A gap from dropping squares of the density: 4 electrons in 4 orbitals of triplet cyclopentadienone with its O–C2 bond stretched to 2.15 Å

Triplet cyclopentadienone (C₅H₄O, SMILES O=C1C=CC=C1, with its heavy atoms numbered from the left), with its O–C2 bond stretched from 1.23 to 2.15 Å. Bond lengths in Å: C2–C3, C2–C6 1.45. We keep 4 electrons in 4 localized ROHF/6-31G* orbitals of the triplet, and freeze the other 38. Filled in the mean field: 1 = π(C3–C2–C6). Half filled: 2 = p(C3) − p(C6), 3 = p(O). Empty: 4 = π*(C3–C2–C6).
H = Σ h_pq E_pq + ½ Σ (pq|rs) (E_pq E_rs − δ_qr E_ps), where E_pq = a†_p↑ a_q↑ + a†_p↓ a_q↓. It is defined by these rounded integrals, in millihartree, with h_pq = h_qp and (pq|rs) = (qp|rs) = (rs|pq). Any others are small, and are set to zero.
h11 = −1328, h22 = −1084, h33 = −1142, h44 = −925, h13 = −9, h14 = 103, h34 = 2
(11|11) = 431, (11|22) = 311, (11|33) = 207, (11|44) = 398, (22|22) = 354, (22|33) = 149, (22|44) = 341, (33|33) = 808, (33|44) = 190, (44|44) = 404
(12|12) = 49, (13|13) = 3, (14|14) = 93, (24|24) = 79, (34|34) = 2
(11|13) = −13, (11|14) = −76, (22|13) = −12, (22|14) = 39, (22|34) = −8, (33|13) = 34, (33|14) = −36, (33|34) = 28, (44|13) = −13, (44|14) = −34, (44|34) = −3
(12|23) = −4, (12|24) = 59, (13|34) = 2, (14|34) = −7, (23|24) = −5

The aim is a proved window on the lowest triplet level of one symmetry, with a gap that comes from an operator below H whose levels can be written down. The exact low levels and their states were computed first, by diagonalization. No proof relies on them, but they were used to pose the problem, and help to choose the symmetry, where to start, which bounds to try or keep and when to stop. A ket such as |uudu⟩ is the normalized, spin-adapted configuration with those occupations n1, n2, …, where u and d are single electrons that raise and lower the running spin by ½ (Condon–Shortley phases, creators in orbital order). Numbers are shown rounded, so 0.00 need not be exactly zero, and bounds are rounded outwards. Any number whose inputs aren't all shown comes from unrounded values, and a list of the lowest or largest may stop within a tie.

Setting up
Every term of H conserves the parity of n2. E₁ ≤ E₂ ≤ … are the levels of H on the 9 triplet configurations of 4 electrons with n2 odd.
Measure energies from ⟨2uu0|H|2uu0⟩ = 2h11 + h22 + h33 + (11|11) + 2(11|22) + 2(11|33) + (22|33) − (12|12) − (13|13) = −2·1328 − 1084 − 1142 + 431 + 2·311 + 2·207 + 149 − 49 − 3 = −3318. The mean field of |2uu0⟩, F_pq = h_pq + Σ_r n_r [(pq|rr) − ½(pr|rq)], has F11 = −405, F22 = −185, F33 = −178, F44 = 268.5, F13 = −15 and F34 = 10.5, with the rest at most 0.5 in size.
The lowest diagonal energies:
  |2uu0⟩ at 0
  ⟨uudu|H|uudu⟩ = F44 − F11 − (11|44) − ½(12|12) + (13|13) + (1/6)(14|14) − ⅓(24|24) + (1/6)(34|34) = 268.5 + 405 − 398 − ½·49 + 3 + (1/6)·93 − ⅓·79 + (1/6)·2 = 243.5 (π → π*)
  ⟨uduu|H|uduu⟩ = F44 − F11 − (11|44) + 1.5(12|12) + ½(14|14) − ½(34|34) = 268.5 + 405 − 398 + 1.5·49 + ½·93 − ½·2 = 394.5
  |uu20⟩ at 401, |uuud⟩ at 441

A trial state for E₁
Let ψ be the normalized lowest state in a trial space of selected configurations, with the mean μ (an upper bound), the residual r = (H − μ)ψ and the variance σ² = |r|². Select |2uu0⟩. Then μ = 0.0 and σ² = 14000. Adding a configuration f, with residual r and Δ = H_ff − μ, should lower μ by the second-order gain √(Δ²/4 + r²) − Δ/2 ≈ r²/Δ. Each addition cancels its share of σ², but brings new residuals.
Candidates to add:
  |uuud⟩: r = 34.6, Δ = 441, gain 2.7, share 9%
  |uduu⟩: r = −64, Δ = 394.5, gain 10, share 29%
  |0uu2⟩ (π² → π*²): r = 93, Δ = 776, gain 11, share 62%
Add |uduu⟩ and |0uu2⟩, the best two of these for μ. Then μ = −24.37 and σ² = 1430. If the first level is E and the second is at least β > μ, then ⟨(H − E)(H − β)⟩ ≥ 0 gives Temple's bound E ≥ μ − σ²/(β − μ), whose last term is the loss.

Dropping every square
For any occupations ν, put ρ_pp = n_p − ν_p and, for p < q, ρ_pq = E_pq + E_qp. With a and b running over these pairs, H = c + Σ u_a ρ_a + W, where W = ½ Σ (a|b) ρ_a ρ_b and u_pq = h_pq + Σ_r [ν_r (pq|rr) − ½(pr|rq)]. Any part of W with a positive definite matrix is a sum of squares and can be dropped, as in Onsager's argument.
Take ν from |2uu0⟩, so that u_pq = F_pq + ½ Σ_r (ν_r − 1)(pr|rq):
  u11 = −405 + ½(431 − 93) = −236
  u22 = −185 + ½(49 − 79) = −200
  u33 = −178 + ½(3 − 2) = −177.5
  u44 = 268.5 + ½(93 − 404) = 113
  u14 = −0.5 + ½(−76 + 34) = −21.5
  u13 = −18, u34 = 12
There W has the mean ½ Σ (pq|pq)⟨ρ_pq²⟩ = ½·49 + ½·3 + 93 + ½·79 + ½·2 = 159.5, so c = −159.5. The rounded matrix (a|b) is positive definite, by an exact check, once 0.5 is added to each (pq|pq) with p < q. As ρ_pq² ≤ 4, this shows that W ≥ −½·0.5·4·6 = −6. That leaves the one-electron operator 684 + Σ u_pq E_pq. Rotating the orbitals within each symmetry to diagonalize u turns its diagonal into −242.0, −200.0, −173.4 and 114.9. The lowest fillings in this sector:
  2110, one triplet: 684 − 2·242.0 − 200.0 − 173.4 = −173.4
  1120, one triplet: −173.4 + 242.0 − 173.45 = −104.85
  2101, one triplet: −173.37 + 173.45 + 114.9 = 115.0
So E₁ ≥ −174 and E₂ ≥ −105. With β = −105, which isn't above μ, there's no bound yet.

Keeping the Coulomb terms
For a diagonal bound, keep back C = ½κ Σ (pp|qq) ρ_pp ρ_qq − ½η Σ ρ_pp² from W, and borrow ½ε ρ_pq² for each p < q, with ε large enough that the rest is positive definite given Σ ρ_pp = 0. Since ρ_pq is at most m = 2 − |n_p + n_q − 2| in size, H is at least the diagonal B = c + Σ u_pp ρ_pp + C − Σ |u_pq| m − ½ε Σ m². Scan 21 pairs of κ and η. With β for level 2 of B, these rows have the best pair and some others:
  κ = 0 and η = 0: ε = 0.5, β = −167.5
  κ = 0.5 and η = 10: ε = 39, β = −382
  κ = 0.5 and η = 20: ε = 17.5, β = −134
  κ = 0.5 and η = 40: ε = 2.5, β = −13
  κ = 0.5 and η = 80: ε = 2, β = −50
  κ = 0.5 and η = 160: ε = 1, β = −141.5
  κ = 0.8 and η = 40: ε = 28, β = −274
  κ = 1 and η = 40: ε = 86.5, β = −972
With κ = 0.5 and η = 40, an exact check allows ε = 2.5, and B is lowest in this sector for these occupations:
  2110, one triplet: −159.5 + 0 + 0 − 73 − 15 = −247.5
  1120, one triplet: −159.5 + 58.5 + 166.25 − 63.5 − 15 = −13.25
  1111, three triplets: −159.5 + 349 − 30.25 − 103 − 30 = 26.25
So E₁ ≥ −248 and E₂ ≥ −14. With β = −14, E₁ ≥ −24.37 − 1430/10.37 = −163.

Giving the squares back to the lowest configurations
On |2uu0⟩, |uu20⟩, |uuud⟩, |uudu⟩, |uduu⟩ and |2u0u⟩, B is −247.5, −13, 26, 26, 26 and 214.5, whereas H_ff is 0, 401, 441, 243.5, 394.5 and 622. On the rest, B ≥ 267. Of four such sets of lowest configurations that were tried, this one best combines a wide gap with a small matrix.
Let i and j run over a model space, and on the span of the other configurations let H be at least a diagonal matrix with entries b_f > e. Completing the square in their amplitudes folds them into the effective Hamiltonian M_ij = H_ij − Σ_f H_if H_fj/(b_f − e) (Löwdin's partitioning). As H − e has no more negative eigenvalues than M − e, and M falls as e rises, level k is at least the lesser of e and M's k-th eigenvalue.
Fold into |2uu0⟩, |uu20⟩, |uuud⟩, |uudu⟩, |uduu⟩ and |2u0u⟩, with b_f = B_f and e = 195. This e is a round value near the best one, which was found numerically. The largest terms:
  |uu02⟩: couplings −7, 2, −4.6, 9.4, −3.5, 32; H_ff = 1028, b_f − e = 316
  |0u2u⟩: couplings 0, −9, 8.1, −11, 2.8, 3; H_ff = 771, b_f − e = 72.5
  |0uu2⟩: couplings 93, −7, 13, 6.9, 93, 0; H_ff = 776, b_f − e = 134.5
Then:
  M11 = 0 − 93²/134.5 − 7²/316 = −64
  M22 = 401 − 9²/72.5 − 7²/134.5 − 2²/316 = 400
  M33 = 441 − 13²/134.5 − 8.1²/72.5 − 4.6²/316 = 439
  M44 = 243.5 − 11²/72.5 − 6.9²/134.5 − 9.4²/316 = 241
  M15 = −64 − 93·93/134.5 − 7·3.5/316 = −128
M's lower triangle:
  |2uu0⟩: −64.46
  |uu20⟩: 5, 399.5
  |uuud⟩: 26, 27, 438.8
  |uudu⟩: 5, −25, 80, 241.3
  |uduu⟩: −127.8, 9, 2, 2, 330.6
  |2u0u⟩: −0.3, 2, −8, 54, 23, 619
Its lowest eigenvalues are −103.5, 201, 364, 402 and 472. So E₂ ≥ 195. With β = 195, E₁ ≥ −24.37 − 1430/219 = −30.9.
Keeping squares within bonds was also tried, and gives β = −175 (computed), so it isn't used.

Improving the trial state for E₁
Candidates to add:
  |uuud⟩: r = 0.975·35 + 0.18·11 − 0.13·13 = 34, Δ = 465, gain 2.5, share 81%
  |uudu⟩: r = 0.975·9.8 + 0.18·6.6 − 0.13·6.9 = 9.8, Δ = 268, gain 0.36, share 7%
  |uu02⟩ (π p(O) → π*²): r = −0.975·7 − 0.134·36 − 0.178·3.5 = −12.27, Δ = 1052, gain 0.14, share 10.5%
Add |uuud⟩, the best one of these for the window. Then μ = −26.86 and σ² = 176. So E₁ ≥ −26.858 − 176/222 = −27.66. Instead, |uudu⟩ gives μ = −24.73, σ² = 1150, E₁ ≥ −29.97; |uu02⟩ gives μ = −24.51, σ² = 1280, E₁ ≥ −30.35.

Result
So E₁ lies in [−27.66, −26.85], a window of 0.81. Diagonalization gives E₁ = −27.082 and E₂ = 203 (computed).
Temple's loss with each β, for the states with σ² = 1430 and 176:
  no squares kept, β = −105: no bound
  Coulomb terms, β = −14: 140 and 14
  folding, β = 195: 6.5 and 0.79
  the exact E₂, β = 203.2: 6.3 and 0.765

A second case: 4 electrons in 4 orbitals of triplet cyclopentadienone with its O–C2 bond stretched to 1.85 Å

Triplet cyclopentadienone (C₅H₄O, SMILES O=C1C=CC=C1, with its heavy atoms numbered from the left), with its O–C2 bond stretched from 1.23 to 1.85 Å. Bond lengths in Å: C2–C3, C2–C6 1.45. We keep 4 electrons in 4 localized ROHF/6-31G* orbitals of the triplet, and freeze the other 38. Filled in the mean field: 1 = π(C3–C2–C6). Half filled: 2 = p(C3) − p(C6), 3 = p(O). Empty: 4 = π*(C3–C2–C6).
Now H has these integrals:
h11 = −1343, h22 = −1087, h33 = −1216, h44 = −933, h13 = −24, h14 = 110, h34 = −2
(11|11) = 424, (11|22) = 309, (11|33) = 239, (11|44) = 396, (22|22) = 353, (22|33) = 164, (22|44) = 340, (33|33) = 791, (33|44) = 215, (44|44) = 406
(12|12) = 49, (13|13) = 11, (14|14) = 92, (23|23) = 2, (24|24) = 78, (34|34) = 6
(11|13) = −21, (11|14) = −75, (11|34) = 3, (22|13) = −22, (22|14) = 37, (22|34) = −14, (33|13) = 67, (33|14) = −41, (33|34) = 48, (44|13) = −23, (44|14) = −36, (44|34) = −4
(12|23) = −8, (12|24) = 58, (13|34) = 6, (14|34) = −12, (23|24) = −10

The aim is a proved window on the lowest triplet level of one symmetry, with a gap that comes from an operator below H whose levels can be written down. Again the exact levels and states were used to pose the problem, and help to choose the symmetry, where to start, which bounds to try or keep and when to stop.

Setting up
Every term of H conserves the parity of n2. E₁ ≤ E₂ ≤ … are the levels of H on the 9 triplet configurations of 4 electrons with n2 odd.
Measure energies from ⟨2uu0|H|2uu0⟩ = 2h11 + h22 + h33 + (11|11) + 2(11|22) + 2(11|33) + (22|33) − (12|12) − (13|13) − (23|23) = −2·1343 − 1087 − 1216 + 424 + 2·309 + 2·239 + 164 − 49 − 11 − 2 = −3367. The mean field of |2uu0⟩ has F11 = −401, F22 = −178.5, F33 = −190.5, F44 = 280, F13 = −29.5 and F34 = 19, with the rest at most 1 in size.
The lowest diagonal energies:
  |2uu0⟩ at 0
  ⟨uudu|H|uudu⟩ = F44 − F11 − (11|44) − ½(12|12) + (13|13) + (1/6)(14|14) + 1.5(23|23) − ⅓(24|24) + (1/6)(34|34) = 280 + 401 − 396 − ½·49 + 11 + (1/6)·92 + 1.5·2 − ⅓·78 + (1/6)·6 = 264.8 (π → π*)
  ⟨uu20|H|uu20⟩ = F33 − F11 + ½(33|33) − (11|33) − ½(12|12) + ½(13|13) + ½(23|23) = −190.5 + 401 + ½·791 − 239 − ½·49 + ½·11 + ½·2 = 349 (π → p(O))
  |uduu⟩ at 402.5

A trial state for E₁
Select |2uu0⟩. Then μ = 0.0 and σ² = 14100.
Candidates to add:
  |uuud⟩: r = 35.8, Δ = 448, gain 2.8, share 9%
  |uduu⟩: r = −64, Δ = 402.5, gain 10, share 29%
  |0uu2⟩ (π² → π*²): r = 92, Δ = 792, gain 11, share 60%
Add |uduu⟩ and |0uu2⟩, the best two of these for μ. Then μ = −23.7 and σ² = 1920.

Dropping every square
Take ν from |2uu0⟩, so that u_pq = F_pq + ½ Σ_r (ν_r − 1)(pr|rq):
  u11 = −401 + ½(424 − 92) = −235
  u22 = −178.5 + ½(49 − 78) = −193
  u33 = −190.5 + ½(11 − 6) = −188
  u44 = 280 + ½(92 − 406) = 123
  u13 = −34, u14 = −20.5, u34 = 21
There W has the mean ½ Σ (pq|pq)⟨ρ_pq²⟩ = ½·49 + ½·11 + 92 + ½·78 + ½·6 = 164, so c = −164. The matrix (a|b) is positive definite, by an exact check, so W ≥ 0. That leaves the one-electron operator 687 + Σ u_pq E_pq. Rotating the orbitals within each symmetry to diagonalize u turns its diagonal into −253.0, −193.0, −172.8 and 125.9. The lowest fillings in this sector:
  2110, one triplet: 687 − 2·253.02 − 193.0 − 172.83 = −184.9
  1120, one triplet: −184.9 + 253.0 − 172.8 = −104.7
  2101, one triplet: −184.9 + 172.8 + 125.9 = 113.8
So E₁ ≥ −185 and E₂ ≥ −105. With β = −105, which isn't above μ, there's no bound yet.

Keeping the Coulomb terms
Scan 21 pairs of κ and η. With β for level 2 of B, these rows have the best pair and some others:
  κ = 0 and η = 0: ε = 0, β = −213.5
  κ = 0.5 and η = 10: ε = 37, β = −401.5
  κ = 0.5 and η = 20: ε = 17.5, β = −177.5
  κ = 0.5 and η = 40: ε = 11, β = −135
  κ = 0.5 and η = 80: ε = 8, β = −157
  κ = 0.5 and η = 160: ε = 4, β = −213
  κ = 0.8 and η = 40: ε = 42.5, β = −492
  κ = 1 and η = 40: ε = 200, β = −2378
With κ = 0.5 and η = 40, an exact check allows ε = 11, and B is lowest in this sector for these occupations:
  2110, one triplet: −164 + 0 + 0 − 96 − 66 = −326
  1120, one triplet: −164 + 47 + 144.25 − 96.5 − 66 = −135.25
  1111, three triplets: −164 + 358 − 30.5 − 151 − 132 = −119.5
So E₁ ≥ −326 and E₂ ≥ −136. With β = −136, which isn't above μ, there's no bound yet.

Giving the squares back to the lowest configurations
On |2uu0⟩, |uu20⟩, |uuud⟩, |uudu⟩, |uduu⟩, |2u0u⟩ and |0u2u⟩, B is −326, −135, −119.5, −119.5, −119.5, 123 and 141, whereas H_ff is 0, 349, 448, 265, 402.5, 616 and 718. On the rest, B ≥ 267. Of four such sets of lowest configurations that were tried, this one best combines a wide gap with a small matrix.
Fold into |2uu0⟩, |uu20⟩, |uuud⟩, |uudu⟩, |uduu⟩, |2u0u⟩ and |0u2u⟩, with b_f = B_f and e = 190. This e is a round value near the best one, which was found numerically. The largest terms:
  |uu02⟩: couplings −12, 6, −8.1, 18, −7.1, 36, 6; H_ff = 1039, b_f − e = 251
  |0uu2⟩: couplings 92, −12, 6.9, 9.8, 91, 0, −28; H_ff = 792, b_f − e = 78
Then:
  M11 = 0 − 92²/78 − 12²/251 = −109
  M22 = 349 − 12²/78 − 6²/251 = 347
  M33 = 448 − 6.9²/78 − 8.1²/251 = 447
  M44 = 265 − 18²/251 − 9.8²/78 = 262
  M15 = −64 − 92·90.5/78 − 12·7.1/251 = −171
M's lower triangle:
  |2uu0⟩: −109
  |uu20⟩: 14, 347
  |uuud⟩: 27, 42, 447
  |uudu⟩: −5, −40, 74, 262.3
  |uduu⟩: −171.4, 21, 3, 1, 297
  |2u0u⟩: 2, 5, −13, 103, 45, 611
  |0u2u⟩: 33, −5, 17, −14, 40, 10, 708
Its lowest eigenvalues are −176, 193, 337, 373 and 478. So E₂ ≥ 190. With β = 190, E₁ ≥ −23.73 − 1920/214 = −32.8.
Keeping squares within bonds was also tried, and gives β = −207 (computed), so it isn't used.

Improving the trial state for E₁
Candidates to add:
  |2u0u⟩: r = 0.175·43.8 = 7.665, Δ = 640, gain 0.092, share 3%
  |uuud⟩: r = 0.976·35.8 + 0.175·11.4 − 0.13·6.9 = 36.04, Δ = 471, gain 2.7, share 68%
  |uu02⟩ (π p(O) → π*²): r = −0.976·12 − 0.13·72 − 0.17·7.1 = −22.3, Δ = 1063, gain 0.47, share 26%
Add |uuud⟩ and |uu02⟩, the best two of these for the window. Then μ = −26.91 and σ² = 106. So E₁ ≥ −26.909 − 106/217 = −27.40.

Result
So E₁ lies in [−27.4, −26.9], a window of 0.5. Diagonalization gives E₁ = −27.072 and E₂ = 193 (computed).
Temple's loss with each β, for the states with σ² = 1920 and 106:
  no squares kept, β = −105: no bound
  Coulomb terms, β = −136: no bound
  folding, β = 190: 9.0 and 0.49
  the exact E₂, β = 193.3: 8.85 and 0.48